The 2sσ level of SiH¹⁴⁺ at R = 0.8 bohr

An electron in ℝ³ has H = −½Δ − 14/r_A − 1/r_B in atomic units, with A and B fixed 0.8 apart. In ξ = (r_A+r_B)/0.8 and η = (r_B−r_A)/0.8, 2sσ has axial angular momentum m = 0, one node in ξ and no node in η. We enclose the 2sσ eigenvalue E.

Bounds are rounded outwards (lower ones down, upper ones up). Gaps and percentages come from the printed numbers, unless stated otherwise.

At R = 0 the level is the 2s state of charge 15, at −225/8. At large R, 2sσ becomes A's n = 2 parabolic state with n₁ = 1, n₂ = 0, at −49/2. The multipole series −49/2 − 1/R + 3/(14R²) − 3/(98R³) estimates −25.4750, without proof.

With E = −(25/8)p², 2r_Ar_B(H−E) splits into
X = −∂(ξ²−1)∂ + p²(ξ²−1) − 12ξ on ξ > 1 and Y = −∂(1−η²)∂ + p²(1−η²) − 10.4η on |η| < 1.
Let α be X's second eigenvalue, and β Y's lowest. Both grow with p, and they cancel at the p of 2sσ. So any p and λ with α ≥ λ ≥ −β prove E ≥ −(25/8)p², and the reverse inequalities prove the reverse.

For a lower bound take p = 2.87 and λ = 4, and put ν = 12/2p = 600/287 and x = 5.74(ξ−1). Expand in Laguerre functions, f = e^(−x/2) Σ cₖLₖ(x). X is the diagonal 11.48(k+1/2) − ν(ν−1) − 12, plus D†D with D = x d/dx + x/2 − 313/287. D†D is a sum of squares that link neighbouring k. Dropping the squares that reach k ≥ 3 can only lower X − 4. It leaves a diagonal tail ≥ 21.9 and this form, exact in the proof and rounded here:
−12.54c₀² − 1.060c₁² + 10.42c₂² + (1.091c₀ + c₁)² + (0.09059c₁ + 2c₂)².
Gaussian elimination, here and below on the exact form, gives the pivots −11.4 (c₀), 0.0530 (c₁), 13.8 (c₂). Each negative one counts an eigenvalue under λ, and with one negative pivot, α ≥ 4.

On series Σ (2l+1)uₗPₗ(η) of Legendre polynomials, Y + 4 has the form Σ [(2l+1)(l²+l−6.4)uₗ² + 10.4(l+1)(uₗ−uₗ₊₁)² + 8.2369(l+1)(l+2)(uₗ−uₗ₊₂)²/(2l+3)]. Dropping the squares that reach l ≥ 6 leaves a tail ≥ 35.6 and this symmetric 6×6 band matrix:
l | diagonal | to l+1 | to l+2 | pivot
0 | 9.491 | −10.4 | −5.491 | 9.49
1 | 27.88 | −20.8 | −9.884 | 16.5
2 | 69.61 | −31.2 | −14.12 | 22.8
3 | 140.2 | −41.6 | −18.30 | 36.3
4 | 230.1 | −52 | – | 83.2
5 | 329.9 | – | – | 228
With no negative pivot, β ≥ −4 and E ≥ −(25/8)(2.87)² ≥ −25.75.

For an upper bound keep every square, but set the coefficients with k ≥ 3 or l ≥ 6 to zero, which can only raise α and β. At p = 2.85, λ = 3.9 and ν = 40/19, X − 3.9 gives
−12.53c₀² − 1.127c₁² + 10.27c₂² + (1.105c₀ + c₁)² + (0.1053c₁ + 2c₂)² + (−0.8947c₂)²,
with pivots −11.3 (c₀), −0.00773 (c₁), 20.8 (c₂), so α < 3.9. Y + 3.9 gives Σ [(2l+1)(l²+l−6.5)uₗ² + 10.4(l+1)(uₗ−uₗ₊₁)² + 8.1225(l+1)(l+2)(uₗ−uₗ₊₂)²/(2l+3)], which is about −1.4 at (u₀, u₁, u₂, u₃, u₄, u₅) = (19, 13, 7, 3, 1, 0). So β < −3.9 and E < −25.38.

Keeping N Laguerre and L Legendre terms, and tuning p, gives these bounds on E. The spreads are the distances between the two bounds on α, and on β, at the true p.
N | L | α spread | β spread | lower | upper | gap/(−E) | time
0 | 0 | – | – | −47.0 | none | – | 6 ms
3 | 2 | 0.0002 | 8 | −38.6 | −20.5 | 71% | 10 ms
3 | 4 | 0.0002 | 1 | −27.7 | −25.1 | 10% | 9 ms
3 | 6 | 0.0002 | 0.02 | −25.511 | −25.468 | 0.17% | 9 ms
3 | 8 | 0.0002 | 0.0001 | −25.47166 | −25.47119 | 0.0018% | 7 ms
4 | 10 | 5×10⁻⁶ | 1×10⁻⁷ | −25.4712825 | −25.4712736 | 3.5×10⁻⁵% | 7 ms
5 | 10 | 2×10⁻⁷ | 1×10⁻⁷ | −25.47127650 | −25.47127584 | 2.6×10⁻⁶% | 9 ms
The first row, with no squares, solves 6p + 6/p − 36/p² = 22.4. With long cuts but one whole group of squares omitted, the bound is −31.3 without p²(1−η²) (23% too low), −29.4 without 10.4(1−η) (15% too low) and −27.6 without D†D (8.4% too low). The estimate −25.4750 was 0.015% too low.

Uncertified, the eigenfunctions of X and Y for 2sσ have ⟨ξ⟩ = 1.498, ⟨ξ²⟩ = 2.411, ⟨η⟩ = 0.849 and ⟨η²⟩ = 0.742. So ⟨1/r_A⟩ = (5/2)(1.498 + 0.849)/(2.411 − 0.742) = 3.52, ⟨1/r_B⟩ = (5/2)(1.498 − 0.849)/(2.411 − 0.742) = 0.972. Their unrounded values give ⟨−½Δ⟩ = 24.7 and, by the virial theorem, dE/dR = 0.93.

Changing the number of η nodes from 0, cuts that reach a gap of 0.01% before rounding give:
level | ξ, η nodes | p | N | L | E
2sσ | 1, 0 | 2.9 | 3 | 8 | [−25.472, −25.471]
3pσ | 1, 1 | 2.0 | 3 | 8 | [−11.916, −11.915]
4dσ | 1, 2 | 1.5 | 4 | 8 | [−7.2267, −7.2264]
5fσ | 1, 3 | 1.2 | 5 | 8 | [−4.6472, −4.6468]
6gσ | 1, 4 | 1.0 | 6 | 9 | [−3.1556, −3.1555]